Two qubits with XX coupling, and one mode with transverse coupling

With Pauli matrices X, Y, Z and an untruncated oscillator a, in units of a's quantum,
H = Z₁ + Z₂ + 0.25X₁X₂ + a†a + 0.5X₁(a + a†).
Bound the ground energy E from below, by sums of squares and by constraints on the ground state's moments.

Bounds are rounded outwards (lower ones down, upper ones up). Gaps and percentages come from the printed numbers, unless stated otherwise.

H is real and commutes with Z₁Z₂(−1)^(a†a). A Ritz state with up to 6 quanta gives E ≤ −2.10501730, which is S ≈ 0.0895 below the uncoupled level at −2.01556. Dropping the square A†A with A = 0.5X₁ + a leaves −0.25 + Z₁ + Z₂ + 0.25X₁X₂, so E ≥ −2.2656, a gap of 1.8 S.

Any other squares A†A may be dropped too, if what remains acts on the qubits alone. Letting A combine a, a† and qubit operators of the same symmetry gives −2.1091, closing 97% of that gap. Further terms in A, the best pair first, with the runners-up in brackets:
Z₁Z₂a and Z₁Z₂a†: −2.10523, 99.9% closed (in their place, the pair with Z₁a would reach about −2.10528 and that with Y₁Y₂a −2.10769).

Pruned and rounded, such a certificate is H = R + Σ Qᵢⱼvᵢ†vⱼ, with Q positive semidefinite and given by its lower triangle:
v = (X₁, iY₁, iY₁Z₂, a, a†),
Q = [0.559; −0.149, 0.043; 0.34, −0.097, 0.221; 0.342, −0.048, 0.109, 0.942; 0.158, −0.048, 0.109, 0, 0.058].
Expanding reproduces H's terms with oscillators, here up to adjoints:
X₁a: 0.342 + 0.158 = 0.5
a†a: 0.942 + 0.058 = 1
iY₁a: 0.048 − 0.048 = 0
iY₁Z₂a: −0.109 + 0.109 = 0
What remains is R = −0.881 + 0.702Z₁ + 1.194Z₂ + 0.25X₁X₂ + 0.68Z₁Z₂, whose lowest eigenvalue gives E ≥ −2.114. This short version closes 94% of the first gap.

Allowing every A that is linear in the oscillator is the same as minimizing ⟨H⟩ over moments of degree 2 with all ⟨A†A⟩ ≥ 0, and gives −2.10521. An eigenstate also has ⟨[H, O]⟩ = 0, which that optimum violates. Of the most violated cases, these four gain most, with shares from unrounded bounds:
[H, X₁X₂a²] = −X₂a − 2X₁X₂a² + 2i(X₁Y₂a² + Y₁X₂a²) has the mean −0.014. Imposed alone, it closes 35% of what is left.
[H, iX₁Y₂a²] = −iY₂a − 0.5Z₂a² + 2(X₁X₂a² − Y₁Y₂a²) − 2iX₁Y₂a² has the mean 0.012. Imposed alone, it closes 31% of what is left.
[H, iX₁Y₂a†a] = 0.5i(Y₂a − Y₂a†) − 0.5Z₂a†a + 2(X₁X₂a†a − Y₁Y₂a†a) has the mean 0.0026. Imposed alone, it closes 13% of what is left.
[H, Z₁X₂a] = −0.5iY₁X₂ − 0.5iY₁a − Z₁X₂a + 2iZ₁Y₂a − i(Y₁X₂a² + Y₁X₂a†a) has the mean 0.0026. Imposed alone, it closes 1.3% of what is left.
A ground state has ⟨O†[H, O]⟩ ≥ 0 as well, since O cannot lower its energy. One case limits the fourth moment:
O = a²: ⟨X₁a†²a + 2a†²a²⟩ ≤ 0.

In the table O runs over the products whose commutator fits the degree, and ⟨Oᵢ†[H, Oⱼ]⟩ is a positive matrix.
constraints | moments | lower bound | gap/S | time
degree 2: squares | 27 | −2.10521 | 0.0022 | 10 ms
and [H, O] | 27 | −2.105062 | 5.0e-4 | 10 ms
and O†[H, O] | 27 | −2.10501731* | 1.1e-7 | 50 ms
degree 4: squares alone | 65 | −2.10521 | 0.0022 | 40 ms
and O†[H, O] for O = a² | 65 | −2.10501764 | 3.8e-6 | 30 ms
and [H, O] | 65 | −2.10501739 | 1.0e-6 | 30 ms
and O†[H, O] | 65 | −2.10501731 | 1.1e-7 | 60 ms
*Proved, but the solver was too inaccurate to tell whether these constraints give more.
Squares of degree 4 alone gain nothing, as their quartic terms cannot cancel. The solver's residuals are bounded with the ground state's ‖aᵏψ‖ ≤ 0.5ᵏ, which follows from taking those powers for O. Maximizing ⟨H⟩ under the last row's constraints gives E ≤ −2.1050173 with no trial state.

With ⟨H⟩ held below the Ritz bound, the sixth row encloses these moments of the equal mixture of ground states:
moment | first row's optimum (uncertified) | proved
⟨Z₁⟩ | −0.930 | [−0.9310, −0.9309]
⟨Z₂⟩ | −0.991 | [−0.9908, −0.9907]
⟨X₁X₂⟩ | −0.133 | [−0.1328, −0.1327]
⟨X₁a⟩ | −0.191 | [−0.1900, −0.1899]
⟨a²⟩ | 0.096 | [0.0949, 0.0950]
⟨a†a⟩ | 0.040 | [0.0397, 0.0399]